Delsarte–Yudin bounds for 63 axes on ℝP⁸ with the Riesz repulsion 1/√r

N = 63 undirected axes in ℝ⁹ act as classical particles. Two at an angle θ have the distance r = sin θ. The energy E sums 1/√r over all 1953 pairs, and E₀ is its minimum.

Bounds are rounded outwards (lower ones down, upper ones up). Gaps come from the printed bounds, and shares of the gap are rounded so that they add up.

With t = cos²θ, a pair has f(t) = 1/(1 − t)^(1/4). The zonal polynomials of ℝP⁸ are P₁ = (9t − 1)/8, P₂ = (143t² − 66t + 3)/80, P₃ = (221t³ − 195t² + 39t − 1)/64, P₄ = (969t⁴ − 1292t³ + 510t² − 60t + 1)/128, … By the addition theorem, each structure factor S_k = 1 + (2/63) Σ_pairs P_k(t) is a sum of squares. For h = Σ c_k P_k,
E = 1984.5 c₀ − 31.5 h(1) + Σ_pairs (f − h) + 31.5 Σ_(k≥1) c_k S_k,
so E₀ ≥ 1984.5 c₀ − 31.5 h(1) if h ≤ f and c₁, c₂, … ≥ 0.

Where should h touch f? The uniform moments are ⟨t^j⟩ = 1/9, 1/33, 5/429, … If S₁ to S_m vanished, a particle's 62 partners would have Σ t^j = 63⟨t^j⟩ − 1 = 6, 10/11, −38/143, … up to j = m. Rule m, the Gauss or Radau quadrature for these sums, puts w partners at each root t of a polynomial. As f's derivatives are nonnegative, its Hermite interpolant there is an h ≤ f. Each has c_k ≥ 0, and proves E₀ ≥ 31.5 Σ w f. The last column is the rule's own 1 + Σ w P_(m+1)(t), which no real configuration can make negative. All entries are calculated from the unrounded t and w.
m | polynomial | t (w) | f(t) | lower bound | S_(m+1)
1 | 31t − 3 | 3/31 (62) | 1.026 | 2003.33 | −0.59
2 | t(33t − 5) | 0 (22.4), 5/33 (39.6) | 1.000, 1.042 | 2005.3047 | 1.4
At m = 3, 143t² + 154t − 17 has a root outside (0, 1). Rule 2 has S₄ = 1.1, S₅ = 0.78, S₆ = 1.2, S₇ = 0.89, S₈ = 1.0, and nothing negative up to k = 14, so by duality those degrees add nothing.

For an explicit h of degree 2, round the nodes to 0, 0.15, 0.15 (doubled where h is tangent). Calculated unrounded and shown to 7 decimals, f's divided differences are
order 0: 1, 1.0414664, 1.0414664
order 1: 0.2764428, 0.3063137
order 2: 0.1991393
h = 1 + 0.2764428t + 0.1991393t(t − 0.15)
= 1 + 0.2465719t + 0.1991393t²
= 1.0334314 + 0.3008732 P₁ + 0.1114066 P₂.
Here f − h = t(t − 0.15)² f⁽³⁾(ξ)/6 ≥ 0, h(1) = 1.4457112 and E₀ ≥ 2005.304.

The best of 587 numerical descents has, numerically, 63 inequivalent sites, with t from 0 to 0.270. Its verified energy gives 2005.3047 ≤ E₀ ≤ 2005.4025. Random positions average 2021.22, so the correlation energy (the amount that the upper bound saves) is 15.82. Relative to the correlation energy, the gap is 13% at degree 1 and 0.62% at 2.

Of the remaining gap of 0.0978, Σ (f − h) supplies 89.7% (all shares are uncertified, and from unrounded values). Here the trial's pairs are assigned to the relaxed optimum's nearest shell in t:
r | partners, relaxed | partners, trial | share of gap
0.921 | 39.6 | 35.43 | 54.4%
1.000 | 22.4 | 26.57 | 35.3%
The S_k supply 10.3%. Forbidding P_k at degree 2 adds the last column to the relative gap. A 0 means zero within the solvers' tolerance.
k | c_k | relaxed S_k | trial S_k | share of gap | loss
1 | 0.301 | 0 | 1.5×10⁻⁵ | 0.1% | 331%
2 | 0.112 | 0 | 0.0028 | 10.2% | 12%

No slack term can exceed the gap, so a ground state has every r ≥ 0.52 (by interval bounds on the last f − h; the trial's least is 0.854) and S₁ ≤ 0.0978/(31.5c₁) ≤ 0.011.